The transverse-field Ising model on an 11-site fragment of the face-centred cubic lattice, at Γ = 3

With Pauli matrices on 11 sites, H = C − Γ Σ Xᵢ and C = Σ J ZᵢZⱼ over 24 bonds:
J = 1 on 1–3, 1–4, 1–6, 1–7, 1–9, 2–4, 2–5, 2–7, 2–8, 2–10, 3–6, 3–9, 4–7, 4–9, 4–10, 5–8, 5–10, 6–9, 7–9, 7–10, 7–11, 8–10, 9–11, 10–11
Bound the lowest energy E₀.

Bounds are rounded outwards (lower ones down, upper ones up), and the values g(b) are rounded down before they are summed. Errors come from the printed bounds.

C is least, −12, in 2 configurations, such as {1,2,9,10} down, which frustrates 1–9, 2–10, 3–6, 4–7, 5–8, 7–11. So −12 − 11×3 = −45 ≤ E₀ ≤ −33, the energy with every X = 1. Give each site half of its bonds' energy, of size at most ½Σ|J|. Xᵢ anticommutes with that, so E₀ ≥ −5×√(3² + 1.5²) − 3×√(3² + 2.5²) − 3×√(3² + 3²) ≥ −41.214. That ignores frustration. Sharing out only 0.75C, and bounding the rest by C's minimum, E₀ ≥ −0.25×12 − 5×√(3² + 1.125²) − 3×√(3² + 1.875²) − 3×√(3² + 2.25²) ≥ −40.884.

No off-diagonal element is positive, so E₀ ≥ min Hψ/ψ over configurations, for any ψ > 0 (Barta). Take ψ = r^(C/2) with r = 0.8724. If flipping site i raises C by 2bᵢ, then Hψ/ψ = Σ g(bᵢ) with g(b) = −b/2 − 3×0.8724ᵇ, which is at least −4.323 at b = 6, −4.017 at 5, −3.738 at 4, −3.492 at 3, −3.284 at 2, −3.118 at 1, −3 at 0, −2.939 at −1, −2.942 at −2, −3.019 at −3, −3.18 at −4, −3.437 at −5, −3.805 at −6. The worst configuration at each value of C:
C | configurations | down spins of the worst | Hψ/ψ
−12 | 2 | {1,2,9,10} | 2g(4) + 3g(3) + g(2) + 5g(1) ≥ −36.826
−10 | 10 | {3…8} | g(4) + 3g(3) + 2g(2) + 4g(1) + g(−1) ≥ −36.193
−8 | 50 | {3…7} | g(4) + 3g(3) + g(2) + 3g(1) + g(0) + 2g(−1) ≥ −35.73
−6 | 182 | {1,9,10} | g(6) + g(4) + g(3) + 4g(1) + g(0) + 2g(−1) + g(−3) ≥ −35.922
−4 | 358 | {1,2,9} | g(5) + g(4) + g(3) + 3g(1) + g(0) + 3g(−1) + g(−4) ≥ −35.598
−2 | 410 | {3,9,10} | g(6) + g(4) + 3g(1) + 4g(−1) + g(−2) + g(−3) ≥ −35.132
0 | 324 | {9,10} | 2g(6) + g(1) + 5g(−1) + g(−2) + 2g(−3) ≥ −35.439
2 | 222 | {2,9} | g(6) + g(5) + 6g(−1) + g(−2) + g(−3) + g(−4) ≥ −35.115
4 | 174 | {1,2} | 2g(5) + 5g(−1) + g(−2) + g(−3) + 2g(−4) ≥ −35.05
6 | 142 | {1,9} | g(4) + g(3) + 2g(1) + 2g(−1) + g(−2) + 2g(−3) + g(−5) + g(−6) ≥ −35.566
8 | 68 | {1,3…10} | g(5) + g(3) + 2g(−1) + 2g(−2) + 3g(−3) + g(−4) + g(−5) ≥ −34.945
10 | 34 | {3,9} | g(4) + 2g(1) + 2g(−1) + 3g(−3) + g(−4) + g(−5) + g(−6) ≥ −35.331
12 | 42 | {9} | g(6) + 3g(−1) + 4g(−3) + g(−4) + g(−5) + g(−6) ≥ −35.638
14 | 14 | {1} | g(5) + 2g(−1) + 4g(−3) + 2g(−4) + g(−5) + g(−6) ≥ −35.573
16 | 4 | {3,6} | 2g(1) + g(−1) + g(−2) + 3g(−3) + 2g(−5) + 2g(−6) ≥ −35.658
18 | 10 | {3} | g(3) + g(−1) + 4g(−3) + g(−4) + 2g(−5) + 2g(−6) ≥ −36.171
24 | 2 | {} | 5g(−3) + 3g(−5) + 3g(−6) ≥ −36.821
So Barta's bound is E₀ ≥ −36.826.

The eigenvector certifies −34.53458 ≤ E₀ ≤ −34.53457. It has mean X ≈ 0.96, and weight ≈ 0.0070 on the 2 minima of C. Optimized Barta and Rayleigh bounds, with sizes counted after symmetry, and errors from that upper end relative to the 1.53457 that it gains below −33:
  log ψ ∝ C (1 parameter): −36.820 (149%) and −34.506 (1.9%)
  a weight per bond (11 parameters, 0.1 s): −35.588 (69%) and −34.516 (1.2%)
  + ZᵢZⱼ at distance 2 (19 parameters, 0.2 s): −34.792 (17%) and −34.53365 (0.060%)
  + all ZᵢZⱼ (22 parameters, 0.2 s): −34.701 (11%) and −34.53432 (0.016%)
  + any function of each bᵢ (38 parameters, 0.3 s): −34.569 (2.2%) and −34.53455 (<0.01%)
Minimizing ⟨H⟩ subject only to ⟨O†O⟩ ≥ 0 needs no enumeration. It gives −34.581 (3.0%; 72 moments) with O spanned by 1 and single Paulis, −34.581 (3.0%; 203 moments) with bond ZZ too and −34.53503 (0.030%; 1436 moments, 3 s) with all bond strings.

The two simple lower bounds at other fields, each retuned, with wC shared out among the sites and the rest bounded by C's minimum:
Γ | w | anticommutation ≥ | r | Barta ≥ | E₀ ≤
0.25 | 0.05 | −14.42 | 0.582 | −13.02 | −12.21
1 | 0.25 | −21.63 | 0.747 | −18.17 | −15.26
10 | 1 | −112.81 | 0.954 | −111.42 | −110.54